Nine impenetrable particles of unequal masses

Point particles of masses 1, 1, 6, 3, 3, 6, 3, 3 and 6 keep that order in a hard box of length 1. H = −Σ(1/mᵢ)∂ᵢ², and ψ vanishes at every contact, so this is a billiard in a 9-simplex. Bound its ground energy E, in units of π².

Bounds are rounded outwards (lower ones down, upper ones up). Percentages come from the printed bounds.

Equal masses m are free fermions with E = 285/m, and adding mass lowers E, so 95/2 ≤ E ≤ 285.

Let s₀, …, s₉ be the gaps. Their product φ is positive, and its local energy Hφ/φ, whose minimum is a lower bound (Barta), is 2/(s₀s₁) + 2/(s₁s₂) + 1/(3s₂s₃) + 2/(3s₃s₄) + 2/(3s₄s₅) + 1/(3s₅s₆) + 2/(3s₆s₇) + 2/(3s₇s₈) + 1/(3s₈s₉). Apply AM–GM with the weights (8, 7, 2, 5, 5, 3, 5, 4, 4)/43. The resulting monomial is least at s = (8, 15, 9, 7, 10, 8, 8, 9, 8, 4)/86, so π²E ≥ 8×43³/(4⁴·7¹⁴·8⁴⁰·9¹⁸·10¹⁰·12⁶·15³⁰·18³·24⁴)^(1/43), or E ≥ 65.89.

Dropping the kinetic energy of every (k + 1)-th particle turns it into a wall that may stand anywhere. A block between walls costs e/length², and by Hölder the blocks together cost at least (Σ∛e)³. Unequal blocks are triangles and tetrahedra, certified by finite elements. Their e and all cube roots are rounded down.

k | frozen particles | blocks' masses and e | cost
1 | 1, 3, 5, 7, 9 | (1) 1; (3) 1/3; (6) 1/6; (3) 1/3 | (1 + 0.693 + 0.550 + 0.693)³ ≥ 25.30
1 | 2, 4, 6, 8 | (1) 1; (6) 1/6; (3) 1/3; (3) 1/3; (6) 1/6 | (1 + 0.550 + 0.693 + 0.693 + 0.550)³ ≥ 42.36
2 | 1, 4, 7 | (1, 6) 2.475; (3, 6) 1.214; (3, 6) 1.214 | (1.352 + 1.066 + 1.066)³ ≥ 42.28
2 | 2, 5, 8 | (1) 1; (6, 3) 1.214; (6, 3) 1.214; (6) 1/6 | (1 + 1.066 + 1.066 + 0.550)³ ≥ 49.91
2 | 3, 6, 9 | (1, 1) 5; (3, 3) 5/3; (3, 3) 5/3 | (1.709 + 1.185 + 1.185)³ ≥ 67.86
3 | 1, 5, 9 | (1, 6, 3) 6.416; (6, 3, 3) 3.752 | (1.858 + 1.553)³ ≥ 39.68
3 | 2, 6 | (1) 1; (6, 3, 3) 3.752; (3, 3, 6) 3.752 | (1 + 1.553 + 1.553)³ ≥ 69.22
3 | 3, 7 | (1, 1) 5; (3, 3, 6) 3.752; (3, 6) 1.214 | (1.709 + 1.553 + 1.066)³ ≥ 81.07
3 | 4, 8 | (1, 1, 6) 8.718; (3, 6, 3) 3.907; (6) 1/6 | (2.058 + 1.575 + 0.550)³ ≥ 73.19

Each particle moves in k of its k + 1 rows, so E ≥ 25.30 + 42.36 ≥ 67.66, E ≥ (42.28 + 49.91 + 67.86)/2 ≥ 80.02 and E ≥ (39.68 + 69.22 + 81.07 + 73.19)/3 ≥ 87.72. From above, try Πsᵃ, with a power a for each gap.

gap | adjacent Σ1/m | a | Σ(1/m)/(2a − 1) | mean s
s₀ | 1 | 3/2 | 1/2 | 4/38.5 = 0.104
s₁ | 1 + 1 = 2 | 2 | 2/3 | 5/38.5 = 0.130
s₂ | 1 + 1/6 = 7/6 | 7/4 | 7/15 | 4.5/38.5 = 0.117
s₃ | 1/6 + 1/3 = 1/2 | 5/4 | 1/3 | 3.5/38.5 = 0.091
s₄ | 1/3 + 1/3 = 2/3 | 3/2 | 1/3 | 4/38.5 = 0.104
s₅ | 1/3 + 1/6 = 1/2 | 5/4 | 1/3 | 3.5/38.5 = 0.091
s₆ | 1/6 + 1/3 = 1/2 | 5/4 | 1/3 | 3.5/38.5 = 0.091
s₇ | 1/3 + 1/3 = 2/3 | 3/2 | 1/3 | 4/38.5 = 0.104
s₈ | 1/3 + 1/6 = 1/2 | 5/4 | 1/3 | 3.5/38.5 = 0.091
s₉ | 1/6 | 1 | 1/6 | 3/38.5 = 0.078

With Σ(2a + 1) = 38.5 and the fourth column's sum, Dirichlet's integral gives π²E ≤ 37.5×36.5×(19/5)/4. A polynomial factor improves on it:

degree | terms | E ≤ | excess over 87.72 | time
0 | 1 | 131.8 | 50% | 5 ms
1 | 10 | 128.7 | 47% | 4 ms
2 | 55 | 119.5 | 36% | 8 ms
3 | 220 | 116.3 | 33% | 70 ms

So 87.72 ≤ E ≤ 116.3, where the lower bound is that of k = 3. The last trial state has the mean gaps (0.114, 0.144, 0.122, 0.090, 0.099, 0.089, 0.089, 0.099, 0.089, 0.065).